Saturation field of competing exchange on the J₁–J₂ pyrochlore lattice, J = (−3, 1)

Spins 1/2 sit on the infinite J₁–J₂ pyrochlore lattice. Its 3D cell has four sites (A1 to A4), and A2(0,0,1) is A2 shifted by (0,0,1) cells. Each cell's 36 bonds form two symmetry classes:
class 1, J₁ = −3: A1–A2, A1–A2(0,0,1), A1–A3, A1–A3(1,0,0), A1–A4, A1–A4(0,1,0), A2–A3(1,0,0), A2–A3(0,0,−1), A2–A4(0,1,0), A2–A4(0,0,−1), A3–A4, A3–A4(−1,1,0) (first neighbours, making a connected net)
class 2, J₂ = 1: A1–A2(−1,0,0), A1–A2(0,−1,0), A1–A2(1,0,1), A1–A2(0,1,1), A1–A3(0,1,0), A1–A3(0,0,−1), A1–A3(1,−1,0), A1–A3(1,0,1), A1–A4(1,0,0), A1–A4(0,0,−1), A1–A4(−1,1,0), A1–A4(0,1,1), A2–A3, A2–A3(0,1,0), A2–A3(1,0,−1), A2–A3(1,−1,−1), A2–A4, A2–A4(1,0,0), A2–A4(0,1,−1), A2–A4(−1,1,−1), A3–A4(−1,0,0), A3–A4(0,1,0), A3–A4(−1,0,−1), A3–A4(0,1,1) (second neighbours, making a connected net)
H = Σ J Sᵢ·Sⱼ − h Σ Sᶻᵢ counts each bond once, with ħ = 1. Bound h*, the least h at which the fully polarized state is a ground state.

Bounds are rounded outwards (lower ones down, upper ones up), and a tiny safety margin can shift even round values. Gaps and percentages come from the printed bounds.

Let p₁, p₂ average the singlet projector Π = 1/4 − S·S by class, and n average ν = 1/2 − Sᶻ. A cell's energy exceeds the polarized state's by 36p₁ − 24p₂ + 4hn. Since 0 ≤ Πᵢⱼ ≤ νᵢ + νⱼ, and the antiferromagnetic couplings sum to 12 at A1, h* ≤ 12.

Give a magnon, or one flipped spin, the amplitudes u = 1, 0, 1, 1 on A1, A2, A3, A4, changing sign with each step along the third axis. A bond's Π is then (Δu)²/2, and by class Σ(Δu)² is 6 × 1² = 6 and 12 × 1² + 6 × 2² = 36. So h* ≥ (−3 × 6 + 36)/(2 × 3) = 3.

Each of these optimized states lies below the polarized one for h under its entry, by interval arithmetic.
state | h* ≥
16 unentangled spins, repeated by (1,0,2) (1,0,0) (1,−2,0), with n = 0.05 | 2.803
one 16-site cluster, repeated by (1,0,2) (1,0,0) (1,−2,0), with n = 0.06 | 2.802
A search for compact bound states of two, three or four magnons found none that beats one magnon.

Spread the coefficients of 36p₁ − 24p₂ + 4hn over a cluster to make an operator W, perhaps with added terms whose weights cancel over equivalent places. If W ≥ 0, then summing its symmetry copies shows that no state lies below the polarized one, so h* ≤ h. Here are six of 50 clusters tried with tuned weights, each the best trade-off of bound and simplicity in its size range, except V, picked as a weaker contrast:
I, a triangle with two of its 33 neighbours: A1, A2, A4, A2(0,−1,0), A4(0,0,−1)
II, a triangle with four of its 33 neighbours: A1, A2, A4, A2(0,−1,0), A4(0,0,−1), A3(0,0,−1), A3(1,−1,0)
III, a triangle with five of its 33 neighbours: A1, A2, A4, A1(0,−1,−1), A2(0,−1,0), A4(0,0,−1), A3, A3(1,0,0)
IV, a class-1 triangle with nine of its 31 neighbours: A1, A2, A4(0,1,0), A3, A3(0,1,0), A3(0,0,−1), A2(−1,0,0), A1(−1,1,0), A1(−1,0,−1), A2(−1,1,0), A4(−1,1,0), A4(−1,1,−1)
V, a class-2 triangle with nine of its 39 neighbours: A1, A2(−1,0,0), A3(0,0,−1), A2, A3, A1(−1,0,−1), A4, A4(0,1,0), A4(0,0,−1), A4(−1,1,0), A4(−1,0,−1), A4(−1,1,−1)
VI, a class-1 bond with ten of its 26 neighbours and two further sites: A1, A2, A3(1,0,0), A4(0,1,0), A3, A4, A3(0,0,−1), A4(0,0,−1), A3(0,−1,−1), A4(−1,0,−1), A2(−1,0,0), A2(0,−1,0), A1(−1,0,−1), A1(0,−1,−1)
The table has the best h at which a search by Newton's method certified each, to 0.001, with the number of free weights in brackets.
cluster | sites | equal weights | tuned weights | added pair terms | added three-site terms | gap relative to 3.000 | seconds
I | 5 | 8.260 | 5.220 (5) | 5.095 (11) | 4.802 (24) | 60% | 0.9
II | 7 | 10.731 | 4.754 (9) | 4.534 (23) | 4.408 (60) | 47% | 4
III | 8 | 5.418 | 4.539 (13) | 4.501 (35) | 4.501 (107) | 50% | 3
IV | 12 | 4.667 | 4.124 (1) | 4.124 (3) | not run | 37% | 4
V | 12 | 5.633 | 4.250 (3) | 4.028 (9) | not run | 34% | 14
VI | 14 | 5.057 | 3.940 (18) | 3.786 (60) | not run | 26% | 55

At h = 4.13, number the sites of IV from 1 to 12 and share out these weights evenly:
Π, class 1, total 36: 18.3 over 1–2, 1–3, 2–3, 4–7, 4–11, 5–8, 5–10, 6–9, 6–12, 7–11, 8–10, 9–12; 17.7 over 1–4, 2–6, 3–5, 7–9, 8–11, 10–12
Π, class 2, total −24: −24 over 1–5, 1–6, 1–7, 1–11, 2–4, 2–5, 2–9, 2–12, 3–4, 3–6, 3–8, 3–10, 4–8, 4–9, 5–11, 5–12, 6–7, 6–10, 7–8, 7–12, 8–12, 9–10, 9–11, 10–11
ν, total 16.52: 16.52 over 1, 2, 3, 4, 5, 6, 7, 8, 9, 10, 11, 12
With 1 to 6 flipped spins, W's lowest levels are 0.26, 0.0043, 0.44, 0.97, 2.0, 3.0, and no other sector of flipped spins goes below the least of them. Interval Cholesky factorization proves W ≥ 0.0042 outside the polarized state, where it vanishes, so h* ≤ 4.13. The table's 4.124 comes from a separate certificate at that h, with the weights tuned to seven decimals.

The best upper bound is the table's entry for VI with added pair terms, whose certificate isn't printed. So 3.000 ≤ h* ≤ 3.786. Cluster VI closes 91% of the distance from 12 to 3.000. No state tried beats the single magnon's 3.000, but the bounds leave room for one.